Proving Temple's hypothesis for ¹A₁, ³A₁ and ³B₂ in LiH₅⁶⁺ (triangle with its midpoints, R = 1.5 bohr)

Two electrons move in the continuum around fixed nuclei: Li, H(1) and H(2) form an equilateral triangle of side 2R, and H(3), H(4) and H(5) are the midpoints of the sides opposite them, in that order, where R = 1.5. In atomic units Ĥ = h₁ + h₂ + 1/r₁₂, with h = −∇²/2 − 3/r_Li − 1/r_H(1) − 1/r_H(2) − 1/r_H(3) − 1/r_H(4) − 1/r_H(5). Energies omit the nuclear repulsion, 7·1/1.5 + 2·3/1.5 + 2·1/2.598 + 3/2.598 + 1/3 + 2·3/3 ≈ 12.925. The point group is C2v, with Li at (0, 0, 1.30), H(1) at (0, 1.50, −1.30), H(3) at (0, 0, −1.30) and H(4) at (0, −0.75, 0) and the others placed by symmetry. In each of the sectors ¹A₁ (totally symmetric), ³A₁ and ³B₂ (transforming like y), the levels are E₀ ≤ E₁ ≤ …, with each multiplet counted once. How much repulsion must a bound on E₁ keep for Temple's inequality to bound E₀?

Bounds are rounded outwards (lower ones and ρ down, upper ones up). Gaps and widths come from the printed numbers, and the gaps are rounded up.

For a normalized ψ of K symmetrized correlated Gaussians, λ = ⟨Ĥ⟩ is an upper bound and r = (Ĥ − λ)ψ is the residual. If λ < ρ ≤ E₁, then (Ĥ − E₀)(Ĥ − ρ) ≥ 0, which gives Temple's E₀ ≥ λ − ‖r‖²/(ρ − λ). Even with half its kinetic energy, h is certified to stay above −14. So with T the electrons' kinetic energy and any s > 0, Ĥ + c ≥ (T + s)/2 for c = 28 + s/2. Dividing the product by Ĥ + c discounts the residual's short wavelengths, and gives the weighted bound E₀ ≥ λ − μ(ρ + c)/(ρ − λ) for a certified μ ≥ 2⟨r|(T + s)⁻¹|r⟩. Both norms are rounded up far enough to cover the rounding of λ.

The states of h below −1.36 are counted by the eigenvalues above 1 of its Birman–Schwinger kernel. Expanding that in 1710 Sturmians, with a bound on the rest, shows that eigenvalue number 32 is at most 0.984, so there are only 31: 14×a₁ + 8×b₂ + 6×b₁ + 3×a₂. Gaussian orbitals |i⟩ approximate those, and 2×b₁ + 2×b₂ + 3×a₁ more, marked °, allow for correlation. Bounds on their residuals prove h ≥ Σ eᵢ|i⟩⟨i| − 1.36(1 − P), where P projects on all 38. These are the main ones used below, with their radius about the centre of charge, their mean inverse distance from each kind of centre (which shows where they sit) and their e:

orbital | √⟨r²⟩ | ⟨1/r_Li⟩ | ⟨1/r_H(1)⟩ | ⟨1/r_H(3)⟩ | ⟨1/r_H(4)⟩ | e
1a₁ | 1.36 | 2.94 | 0.34 | 0.40 | 0.70 | −6.936
2a₁ | 1.17 | 0.75 | 0.56 | 0.89 | 1.06 | −4.799
1b₂ | 1.47 | 0.63 | 0.57 | 0.60 | 0.99 | −3.974
3a₁ | 1.64 | 0.65 | 0.63 | 1.09 | 0.74 | −3.641
2b₂ | 1.9 | 0.63 | 0.67 | 0.57 | 0.60 | −3.152
4a₁ | 2.1 | 0.62 | 0.48 | 0.52 | 0.58 | −2.944
6a₁ | 2.3 | 0.54 | 0.41 | 0.52 | 0.57 | −2.433
3b₂ | 2.3 | 0.57 | 0.50 | 0.47 | 0.68 | −2.420
7a₁ | 2.3 | 0.54 | 0.45 | 0.61 | 0.53 | −2.231
4b₂ | 2.6 | 0.46 | 0.43 | 0.43 | 0.47 | −2.095
8a₁ | 2.7 | 0.50 | 0.45 | 0.50 | 0.47 | −2.048
5b₂ | 3.3 | 0.40 | 0.36 | 0.37 | 0.39 | −1.751
12a₁ | 3.6 | 0.38 | 0.34 | 0.36 | 0.39 | −1.538
10b₂° | 2.7 | 0.65 | 0.73 | 0.48 | 0.54 | −0.810
17a₁° | 2.5 | 2.36 | 0.36 | 0.49 | 0.59 | −0.432

Without repulsion a configuration has its bare energy, the sum of its e. A state with an electron outside P is only known to lie above −6.936 − 1.36 = −8.296, a ceiling on every bound from these orbitals. Bazley's projection restores part of the repulsion: by Cauchy–Schwarz, 1/r₁₂ is at least the operator that is (Q r₁₂ Q)⁻¹ on a set Q of configurations and 0 elsewhere, so that replacement lowers every level. A bound is set either by an eigenvalue of the matrix inside Q or by something left outside. Q starts from the lowest two configurations. Each later step adds the lowest one outside if that holds the bound down, and otherwise the one that gains most at that step. The first few give a certificate: with their bare energies D on a diagonal and a rounded matrix M ≥ Q r₁₂ Q, completing squares in D + M⁻¹ − x leaves as many negative ones as there are eigenvalues below x. That is done with the exact M⁻¹ and shown rounded, without terms under 0.0005, and rounding M and x can leave it a little below the table's row for the same configurations. The conclusions use each table's last row, and not these short certificates. Each table also shows how far below λ the two bounds on E₀ fall with that ρ, rounded up.

¹A₁ has 17·18/2 (a₁⊗a₁) + 10·11/2 (b₂⊗b₂) + 8·9/2 (b₁⊗b₁) + 3·4/2 (a₂⊗a₂) = 250 configurations. With K = 256 (140 s), λ = −12.2106222, ‖r‖² = 0.328, s = 5, c = 30.5 and μ = 2.63×10⁻⁶.

added to Q | its bare energy | ρ set by | ρ | ρ − λ | Temple gap | weighted gap
nothing |  | 1a₁ 2a₁ | −11.735 | 0.4756222 | 0.690 | 0.0001038
(1a₁)² | −6.936 − 6.936 = −13.872 | 1a₁ 2a₁ | −11.735 | 0.4756222 | 0.690 | 0.0001038
1a₁ 2a₁ | −6.936 − 4.799 = −11.735 | Q's matrix | −11.140 | 1.0706222 | 0.307 | 0.0000476
1a₁ 3a₁ | −6.936 − 3.641 = −10.577 | Q's matrix | −11.106 | 1.1046222 | 0.297 | 0.0000462
1a₁ 7a₁ | −6.936 − 2.231 = −9.167 | Q's matrix | −11.102 | 1.1086222 | 0.296 | 0.0000461
1a₁ 17a₁° | −6.936 − 0.432 = −7.368 | Q's matrix | −11.099 | 1.1116222 | 0.296 | 0.0000460
1a₁ 8a₁ | −6.936 − 2.048 = −8.984 | Q's matrix | −11.095 | 1.1156222 | 0.295 | 0.0000458
all 250 |  | Q's matrix | −11.066 | 1.1446222 | 0.287 | 0.0000447

Dropping the repulsion already gives ρ > λ. For the first three, with x = −11.107:

rows of M | rows of M⁻¹, to four decimals | diagonal of D + M⁻¹ − x
0.754  −0.189  −0.077 | 1.3802  0.1774  0.0923 | −1.3848
−0.189  1.772  −0.580 | 0.1774  0.6387  0.1694 | 0.0107
−0.077  −0.580  2.267 | 0.0923  0.1694  0.4876 | 1.0176

The quadratic form is about −1.385(v₁ − 0.128v₂ − 0.067v₃)² + 1.024(v₃ + 0.177v₂)² + 0.0013v₂². Outside Q nothing is below 1a₁ 4a₁ at −9.880, so E₁ ≥ −11.107, against the table's −11.106.

³A₁ has 17·16/2 (a₁⊗a₁) + 10·9/2 (b₂⊗b₂) + 8·7/2 (b₁⊗b₁) + 3·2/2 (a₂⊗a₂) = 212 configurations. With K = 256 (140 s), λ = −11.140746, ‖r‖² = 0.322, s = 10, c = 33 and μ = 8.42×10⁻⁶.

added to Q | its bare energy | ρ set by | ρ | ρ − λ | Temple gap | weighted gap
nothing |  | 1a₁ 3a₁ | −10.577 | 0.563746 | 0.572 | 0.000335
1a₁ 2a₁ | −6.936 − 4.799 = −11.735 | 1a₁ 3a₁ | −10.577 | 0.563746 | 0.572 | 0.000335
1a₁ 3a₁ | −6.936 − 3.641 = −10.577 | Q's matrix | −10.105 | 1.035746 | 0.311 | 0.000187
1a₁ 7a₁ | −6.936 − 2.231 = −9.167 | Q's matrix | −10.093 | 1.047746 | 0.308 | 0.000185
1a₁ 6a₁ | −6.936 − 2.433 = −9.369 | Q's matrix | −10.084 | 1.056746 | 0.305 | 0.000183
1a₁ 8a₁ | −6.936 − 2.048 = −8.984 | Q's matrix | −10.080 | 1.060746 | 0.304 | 0.000182
1a₁ 12a₁ | −6.936 − 1.538 = −8.474 | Q's matrix | −10.078 | 1.062746 | 0.303 | 0.000182
all 212 |  | Q's matrix | −10.055 | 1.085746 | 0.297 | 0.000178

Dropping the repulsion already gives ρ > λ. For the first three, with x = −10.094:

rows of M | rows of M⁻¹, to four decimals | diagonal of D + M⁻¹ − x
1.870  −0.510  −0.058 | 0.5717  0.1315  0.0333 | −1.0693
−0.510  2.323  −0.419 | 0.1315  0.4734  0.0776 | −0.0096
−0.058  −0.419  2.653 | 0.0333  0.0776  0.3899 | 1.3169

The quadratic form is about 1.317(v₃ + 0.025v₁ + 0.059v₂)² − 1.070(v₁ − 0.121v₂)² + 0.0015v₂². Outside Q nothing is below 1a₁ 4a₁ at −9.880, so E₁ ≥ −10.094, against the table's −10.093.

³B₂ has 17·10 (a₁⊗b₂) + 8·3 (b₁⊗a₂) = 194 configurations. With K = 128 (40 s), λ = −10.33108, ‖r‖² = 0.642, s = 10, c = 33 and μ = 7.21×10⁻⁵.

added to Q | its bare energy | ρ set by | ρ | ρ − λ | Temple gap | weighted gap
nothing |  | 1a₁ 2b₂ | −10.088 | 0.24308 | 2.65 | 0.00680
1a₁ 1b₂ | −6.936 − 3.974 = −10.910 | 1a₁ 2b₂ | −10.088 | 0.24308 | 2.65 | 0.00680
1a₁ 2b₂ | −6.936 − 3.152 = −10.088 | Q's matrix | −9.599 | 0.73208 | 0.877 | 0.00231
1a₁ 5b₂ | −6.936 − 1.751 = −8.687 | Q's matrix | −9.590 | 0.74108 | 0.867 | 0.00228
1a₁ 4b₂ | −6.936 − 2.095 = −9.031 | Q's matrix | −9.583 | 0.74808 | 0.859 | 0.00226
1a₁ 3b₂ | −6.936 − 2.420 = −9.356 | Q's matrix | −9.576 | 0.75508 | 0.851 | 0.00224
1a₁ 10b₂° | −6.936 − 0.810 = −7.746 | Q's matrix | −9.572 | 0.75908 | 0.846 | 0.00223
all 194 |  | Q's matrix | −9.551 | 0.78008 | 0.823 | 0.00217

Dropping the repulsion already gives ρ > λ. For the first three, with x = −9.591:

rows of M | rows of M⁻¹, to four decimals | diagonal of D + M⁻¹ − x
1.911  −0.514  −0.066 | 0.5594  0.1308  0.0261 | −0.7596
−0.514  2.273  −0.371 | 0.1308  0.4788  0.0569 | −0.0182
−0.066  −0.371  3.271 | 0.0261  0.0569  0.3127 | 1.2167

The quadratic form is about 1.217(v₃ + 0.021v₁ + 0.047v₂)² − 0.760(v₁ − 0.170v₂)² + 0.0012v₂². Outside Q nothing is below 1a₁ 3b₂ at −9.356, so E₁ ≥ −9.591, against the table's −9.590.

Below, E₀ is enclosed by λ and the smallest gap. Separate Ritz calculations bound E₁ from above. The width of E₀'s enclosure is given relative to the ionization energy (the ion's ground energy, from a separate trial function, less this level's upper bound: −6.928 + 12.210 = 5.282 for ¹A₁, −6.928 + 11.140 = 4.212 for ³A₁, −6.928 + 10.331 = 3.403 for ³B₂).

sector | leading configurations of E₀ → E₁ (uncertified) | E₀ | width | E₁ | E₁ − E₀
¹A₁ | (1a₁)² (93%) → 1a₁ 2a₁ (88%) | [−12.2106669, −12.2106222] | 0.00085% | [−11.066, −11.014] | [1.144, 1.197]
³A₁ | 1a₁ 2a₁ (97%) → 1a₁ 3a₁ (96%) | [−11.140924, −11.140746] | 0.0042% | [−10.055, −10.028] | [1.085, 1.113]
³B₂ | 1a₁ 1b₂ (95%) → 1a₁ 2b₂ (91%) | [−10.33325, −10.33108] | 0.064% | [−9.551, −9.522] | [0.780, 0.812]

The second Ritz value of ψ's Gaussians, −9.520 in ³B₂, is above E₁ and would be a false ρ. The lowest triplet is ³A₁, as the same methods give ³B₂ ≥ −10.33325, ³B₁ ≥ −9.734 and ³A₂ ≥ −8.936.